Two-dimensional BN¹¹⁺ at a bond length of 0.1: bounding the mean inverse distance from the nucleus of charge 7 from both sides by a moment bootstrap

An electron moves in the xz plane around two fixed nuclei on the z axis: A, of charge 7, at z = −0.05, and B, of charge 5, at z = 0.05. Its distances are a from A and b from B. E is the ground-state energy. In atomic units, without the constant Coulomb energy between A and B,
  H = −∇²/2 + V, with V = −7/a − 5/b.
Take it as known from a trial state that E ≤ −165.286. The trial state's other means are not bounds, however. The task is to bound the mean inverse distance from the nucleus of charge 7 in the exact state, without a basis set.

The configurations are |a − b| ≤ 0.1 ≤ a + b. Let c = (a² + b² − 0.01)/(2ab), the cosine of the angle between the directions to A and B. The lowest state is unique and has no nodes, so it is a function of a and b. With Δ = ∇²,
  |∇a|² = 1, |∇b|² = 1, ∇a·∇b = c, Δa = 1/a, Δb = 1/b.
The quantity to bound is the mean of O = 1/a. In the trial state, which comes from a large variational calculation, this mean is about 25.8 (computed).

Let ψ be the lowest state, ⟨X⟩ the mean of X with weight |ψ|², and g = ∇ ln ψ. For any function f, ⟨f(H − E)⟩ = 0, which after integrating by parts reads
  ⟨f|g|²/2 + f(V − E) − Δf/4⟩ = 0.
For any vector field Y, integrating by parts gives
  ⟨Y·g + div Y/2⟩ = 0,
where div(h∇v) = ∇h·∇v + hΔv. Here Y and ∇f must stay bounded near the charges, have no jumps, and grow at most like a power, so that no boundary term is left. The bootstrap keeps a few of these identities, forgets that they come from a wave function, and allows any probability distribution of the configuration and of g that satisfies them. The bound is the most extreme mean of any allowed distribution. An identity that this distribution already satisfies can't improve it alone. One that it violates may not either, if other distributions tie with it. To prove a bound, add the identities with multipliers, so that f and Y become sums. Completing the square in g gives
  ⟨f(V − E) − Δf/4 + div Y/2 − |Y|²/(2f)⟩ ≤ 0, provided that f ≥ 0.
As f ≥ 0, this stays true with E raised to −165.286. Call the function in these brackets U. Then if O + U ≥ C everywhere, ⟨O⟩ ≥ C, and if O − U ≤ C everywhere, ⟨O⟩ ≤ C. “Proved” means that this was verified rigorously for all configurations by Bernstein subdivision. Proved bounds are rounded outwards. Limits are for ε → 0⁺, and a vanishing probability can still add to a mean that is large there. The distributions are rounded, so they meet even the kept identities only to within about 3% of their terms.

Each round scans a list of 26 simple identities (27 for the upper bound) for single additions, taking each f with its matching Y. It also looks for groups, by adding all the identities up to some degree and, if they gain, dropping the least useful in turn. It sets aside additions that gain too little, are numerically doubtful, or would bring more than 6 new identities or 14 in all. Of the rest it keeps the one with the largest estimate of ln(old gap/new gap)/(n + 1), even if another has a better bound. Here n is the number of identities added, and the gap is to the trial state's mean of O. Any other additions shown are picked afterwards, and only if their bounds are worse and don't nearly tie. The tests on the distributions also come afterwards, and play no part in the choice.

First the lower bound. Start with (1), (2) and (3):
  (1) f = 1: ⟨|g|²⟩/2 − 7⟨1/a⟩ − 5⟨1/b⟩ − E = 0.
  (2) Y = ∇a: ⟨∇a·g⟩ + ⟨1/a⟩/2 = 0.
  (3) Y = ∇b: ⟨∇b·g⟩ + ⟨1/b⟩/2 = 0.
With f = 0.143 and Y = 0.002∇a + 1.43∇b, ⟨O⟩ ≥ 16.4 is proved.
The allowed distribution with the smallest ⟨O⟩ is about this one (computed), which no wave function has:
  probability 0.512 at a = 0.05, b = 0.15 (on the axis, on the side of A), with g = −0.014∇a − 10∇b
  probability 0.4 at a = 0.15, b = 0.05 (on the axis, on the side of B), with g = −0.014∇a − 10∇b
  probability 0.088 at a = 0.025, b = 0.075 (between A and B, on the side of A), with g = −0.014∇a − 10∇b
  probability 7.4ε at a = 0.1 + ε, b = ε (at B), with g = −0.014∇a − 10∇b

Round 1. Some of the candidate identities, tested on this distribution with E = −165.286:
  (4) f = b: ⟨b|g|²⟩/2 − ⟨1/b⟩/4 − 5 − 7⟨b/a⟩ − E⟨b⟩ = 0.
    Here the left side is 5.2 − 5.0 − 5.0 − 13.5 + 17.1 ≈ −1.2.
  (5) Y = b∇a: ⟨b∇a·g⟩ + ⟨b/a⟩/2 + ⟨c⟩/2 = 0.
    Here the left side is −0.903 + 0.967 + 0.412 ≈ 0.476.
  (6) f = a: ⟨a|g|²⟩/2 − ⟨1/a⟩/4 − 7 − 5⟨a/b⟩ − E⟨a⟩ = 0.
    Here the left side is 4.4 − 4.1 − 7.0 − 10.7 + 14.5 ≈ −2.9.
  (7) f = a²: ⟨a²|g|²⟩/2 − 1 − 5⟨a²/b⟩ − 7⟨a⟩ − E⟨a²⟩ = 0.
    Here the left side is 0.52 − 1.00 − 1.32 − 0.61 + 1.71 ≈ −0.70.
  (8) Y = a²∇a: ⟨a²∇a·g⟩ + 3⟨a⟩/2 = 0.
    Here the left side is −0.102 + 0.132 ≈ 0.030.
  (9) Y = a²∇b: ⟨a²∇b·g⟩ + ⟨a²/b⟩/2 + ⟨ac⟩ = 0.
    Here the left side is −0.103 + 0.132 + 0.083 ≈ 0.112.
  (10) f = b²: ⟨b²|g|²⟩/2 − 1 − 7⟨b²/a⟩ − 5⟨b⟩ − E⟨b²⟩ = 0.
    Here the left side is 0.65 − 1.00 − 1.80 − 0.52 + 2.15 ≈ −0.52.
  (11) Y = b²∇a: ⟨b²∇a·g⟩ + ⟨b²/a⟩/2 + ⟨bc⟩ = 0.
    Here the left side is −0.120 + 0.128 + 0.090 ≈ 0.098.
  (12) Y = b²∇b: ⟨b²∇b·g⟩ + 3⟨b⟩/2 = 0.
    Here the left side is −0.130 + 0.155 ≈ 0.025.
  (13) Y = a∇b: ⟨a∇b·g⟩ + ⟨a/b⟩/2 + ⟨c⟩/2 = 0.
    Here the left side is −0.88 + 1.07 + 0.41 ≈ 0.60.
  (14) Y = b∇b: ⟨b∇b·g⟩ + 1 = 0.
    Here the left side is −1.04 + 1.00 ≈ −0.04.
  (15) Y = a∇a: ⟨a∇a·g⟩ + 1 = 0.
    Here the left side is −0.84 + 1.00 ≈ 0.16.
Adding identities to those kept so far would give (computed):
  (7), (8) and (9): no gain (meaning under about 1% of what is left to gain)
  (10), (11) and (12): ⟨O⟩ ≥ 16.8
  (4), (5), (6) and (13): ⟨O⟩ ≥ 21.2
  (4), (5) and (14): ⟨O⟩ ≥ 16.9
  (6), (13) and (15): ⟨O⟩ ≥ 19.4
Keep (4), (5), (6) and (13). Leaving one of them out would give, for example (computed):
  (4), (5) and (6) alone: ⟨O⟩ ≥ 17.1
  (4), (5) and (13) alone: ⟨O⟩ ≥ 16.9
With f = 0.236 + 1.17a + 0.65b and Y = (2 + 10b)∇a + (1.56 + 23a)∇b, ⟨O⟩ ≥ 21.1 is proved.
The allowed distribution with the smallest ⟨O⟩ is about this one (computed), which no wave function has:
  probability 0.371 at a = 0.0427, b = 0.1427 (on the axis, on the side of A), with g = −9.05∇a − 6.71∇b
  probability 0.29 at a = 0.0285, b = 0.0715 (between A and B, on the side of A), with g = −8.6∇a − 7.02∇b
  probability 0.28 at a = 0.17, b = 0.07 (on the axis, on the side of B), with g = −5.62∇a − 11.4∇b
  probability 0.059 at a = 0.094, b = 0.006 (between A and B, on the side of B), with g = −5.89∇a − 10.6∇b

Round 2. Some of the candidate identities, tested on this distribution with E = −165.286:
  (16) f = ab: ⟨ab|g|²⟩/2 − ⟨a/b⟩/4 − ⟨b/a⟩/4 − 5⟨a⟩ − 7⟨b⟩ − ⟨c⟩/2 − E⟨ab⟩ = 0.
    Here the left side is 0.76 − 0.46 − 0.52 − 0.39 − 0.66 − 0.15 + 1.03 ≈ −0.39.
  (17) Y = ab∇a: ⟨ab∇a·g⟩ + ⟨b⟩ + ⟨ac⟩/2 = 0.
    Here the left side is −0.0931 + 0.0936 + 0.0248 ≈ 0.0253.
  (18) Y = ab∇b: ⟨ab∇b·g⟩ + ⟨a⟩ + ⟨bc⟩/2 = 0.
    Here the left side is −0.0916 + 0.0773 + 0.0257 ≈ 0.0114.
  (15) as above.
    Here the left side is −1.05 + 1.00 ≈ −0.05.
  (14) as above.
    Here the left side is −1.14 + 1.00 ≈ −0.14.
Adding identities to those kept so far would give (computed):
  (16), (17) and (18): ⟨O⟩ ≥ 23.2
  (15): ⟨O⟩ ≥ 21.3
  (14): ⟨O⟩ ≥ 21.5
Keep (16), (17) and (18). Leaving one of them out would give, for example (computed):
  (16) and (17) alone: ⟨O⟩ ≥ 22.1
  (16) and (18) alone: no gain
With f = 0.202 + 2.65a − 1.93b + 9ab and Y = (3.04 − 28b + 360ab)∇a + (−0.53 + 48a − 200ab)∇b, ⟨O⟩ ≥ 23.1 is proved.
The allowed distribution with the smallest ⟨O⟩ is about this one (computed), which no wave function has:
  probability 0.462 at a = 0.0316, b = 0.1316 (on the axis, on the side of A), with g = −12.3∇a − 2.2∇b
  probability 0.19 at a = 0.0335, b = 0.0665 (between A and B, on the side of A), with g = −10.9∇a − 3.47∇b
  probability 0.18 at a = 0.19, b = 0.09 (on the axis, on the side of B), with g = −9.74∇a − 7.54∇b
  probability 0.15 at a = 0.0835, b = 0.0165 (between A and B, on the side of B), with g = −7.61∇a − 7.93∇b
  probability 0.018 at a = 0.301, b = 0.3 (on the side of B), with g = −22∇a + 3.4∇b

Round 3. Some of the candidate identities, tested on this distribution with E = −165.286:
  (14) as above.
    Here the left side is −1.16 + 1.00 ≈ −0.16.
  (15) as above.
    Here the left side is −0.95 + 1.00 ≈ 0.05.
  (9) as above.
    Here the left side is −0.146 + 0.074 + 0.035 ≈ −0.037.
  (8) as above.
    Here the left side is −0.151 + 0.110 ≈ −0.041.
Adding identities to those kept so far would give (computed):
  (14): ⟨O⟩ ≥ 23.99
  (15): ⟨O⟩ ≥ 23.56
  (9): ⟨O⟩ ≥ 23.77
  (8): ⟨O⟩ ≥ 24.23
Keep (8). With f = 0.339 + 2.92a − 1.57b + 4ab and Y = (4.77 − 25b − 50a² + 340ab)∇a + (0.08 + 58a − 250ab)∇b, ⟨O⟩ ≥ 24.19 is proved.
The allowed distribution with the smallest ⟨O⟩ is about this one (computed), which no wave function has:
  probability 0.27 at a = 0.123, b = 0.042 (on the side of B), with g = −7.23∇a − 9.07∇b
  probability 0.27 at a = 0.023, b = 0.123 (on the axis, on the side of A), with g = −11.7∇a − 3.1∇b
  probability 0.22 at a = 0.026, b = 0.074 (between A and B, on the side of A), with g = −11.6∇a − 3.61∇b
  probability 0.16 at a = 0.138, b = 0.203 (on the side of A), with g = −15.4∇a − 2∇b
  probability 0.08 at a = 0.084, b = 0.016 (between A and B, on the side of B), with g = −7.93∇a − 8.18∇b

Round 4. Some of the candidate identities, tested on this distribution with E = −165.286:
  (14) as above.
    Here the left side is −1.03 + 1.00 ≈ −0.03.
  (9) as above.
    Here the left side is −0.106 + 0.075 + 0.036 ≈ 0.005.
  (15) as above.
    Here the left side is −0.96 + 1.00 ≈ 0.04.
Adding identities to those kept so far would give (computed):
  (14): ⟨O⟩ ≥ 24.36
  (9): ⟨O⟩ ≥ 24.27
  (15): ⟨O⟩ ≥ 24.37
  (9) and (15): ⟨O⟩ ≥ 25.22
Keep (9) and (15). With f = 0.1429 + 3.677a − 1.193b + 2.1ab and Y = (2.28 + 31a − 20b − 122a² + 200ab)∇a + (−0.073 + 35a + 120a² − 160ab)∇b, ⟨O⟩ ≥ 25.19 is proved.

Now the upper bound. Start with (1), (2) and (3).
With f = 0.128 and Y = 3.8∇a + 1.3∇b, ⟨O⟩ ≤ 81 is proved.
The allowed distribution with the largest ⟨O⟩ is about this one (computed), which no wave function has:
  probability 1 at a = 0.05, b = 0.15 (on the axis, on the side of A), with g = −29.7∇a − 10.2∇b
  probability 73ε at a = 0.1 + ε, b = ε (at B), with g = −29.7∇a − 10.2∇b
  probability 59ε at a = ε, b = 0.1 + ε (at A), with g = −29.7∇a − 10.2∇b

Round 1. Some of the candidate identities, tested on this distribution with E = −165.286:
  (6) as above.
    Here the left side is 39.8 − 19.8 − 7.0 − 38.2 + 8.3 ≈ −16.9.
  (15) as above.
    Here the left side is −2.00 + 1.00 ≈ −1.00.
  (13) as above.
    Here the left side is −2.00 + 3.82 + 0.50 ≈ 2.32.
  (4) as above.
    Here the left side is 119 − 20 − 5 − 62 + 25 ≈ 57.
  (5) as above.
    Here the left side is −5.99 + 4.45 + 0.50 ≈ −1.04.
  (14) as above.
    Here the left side is −5.99 + 1.00 ≈ −4.99.
Adding identities to those kept so far would give (computed):
  (6), (13) and (15): ⟨O⟩ ≤ 43
  (4), (5) and (14): ⟨O⟩ ≤ 42
  (4), (5), (6), (14) and (15): ⟨O⟩ ≤ 30
Keep (4), (5), (6), (14) and (15). Leaving one of them out would give, for example (computed):
  (4), (5), (14) and (15) alone: ⟨O⟩ ≤ 34
  (4), (5), (6) and (14) alone: ⟨O⟩ ≤ 35
With f = 0.334 − 1.66a + 1.66b and Y = (4.2 − 30a + 40b)∇a + (2.8 − 10b)∇b, ⟨O⟩ ≤ 30.6 is proved.

Round 2. Some of the candidate identities:
  (19) f = a³: ⟨a³|g|²⟩/2 − 9⟨a⟩/4 − 5⟨a³/b⟩ − 7⟨a²⟩ − E⟨a³⟩ = 0.
  (20) Y = a³∇a: ⟨a³∇a·g⟩ + 2⟨a²⟩ = 0.
  (21) Y = a³∇b: ⟨a³∇b·g⟩ + ⟨a³/b⟩/2 + 3⟨a²c⟩/2 = 0.
Adding identities to those kept so far would give (computed):
  (19), (20) and (21): ⟨O⟩ ≤ 28.06
  (13): no gain
  (7), (8) and (9): ⟨O⟩ ≤ 27.66
  (16), (17) and (18): ⟨O⟩ ≤ 28.80
Keep (7), (8) and (9). Leaving one of them out would give, for example (computed):
  (7) and (9) alone: ⟨O⟩ ≤ 28.66
  (7) and (8) alone: ⟨O⟩ ≤ 27.71
With f = 0.5208 − 4.84a + 0.63b + 11.4a² and Y = (5.76 − 65a + 20b + 170a²)∇a + (2.16 − 9b − 20a²)∇b, ⟨O⟩ ≤ 27.71 is proved.
The allowed distribution with the largest ⟨O⟩ is about this one (computed), which no wave function has:
  probability 0.436 at a = 0.0408, b = 0.1024 (on the side of A), with g = −13.4∇a − 3∇b
  probability 0.28 at a = 0.107, b = 0.132 (on the side of A), with g = −15.7∇a − 3.4∇b
  probability 0.13 at a = 0.087, b = 0.013 (between A and B, on the side of B), with g = −8.51∇a − 9.74∇b
  probability 0.073 at a = 0.007, b = 0.105 (on the side of A), with g = −13.4∇a − 2.2∇b
  probability 0.045 at a = 0.167, b = 0.067 (on the axis, on the side of B), with g = −13.6∇a − 13.8∇b
  probability 0.036 at a = 0.016, b = 0.104 (on the side of A), with g = −13.4∇a − 2.4∇b

Round 3. Some of the candidate identities, tested on this distribution with E = −165.286:
  (17) as above.
    Here the left side is −0.112 + 0.098 + 0.011 ≈ −0.003.
  (13) as above.
    Here the left side is −0.761 + 0.697 + 0.140 ≈ 0.076.
  (16) as above.
    Here the left side is 1.04 − 0.35 − 0.70 − 0.34 − 0.68 − 0.14 + 1.08 ≈ −0.09.
  (18) as above.
    Here the left side is −0.0817 + 0.0677 + 0.0222 ≈ 0.0082.
Adding identities to those kept so far would give (computed):
  (17): no gain
  (13): ⟨O⟩ ≤ 27.44
  (16), (17) and (18): ⟨O⟩ ≤ 26.95
Keep (16), (17) and (18). Leaving one of them out would give, for example (computed):
  (16) and (18) alone: ⟨O⟩ ≤ 27.56
With f = 0.4895 − 4.64a + 1.47b + 12.6a² − 6.7ab and Y = (5.67 − 62a + 26b + 180a² − 100ab)∇a + (2.21 − 5b − 20a² − 0.8ab)∇b, ⟨O⟩ ≤ 27 is proved.

Together, 25.19 ≤ ⟨O⟩ ≤ 27.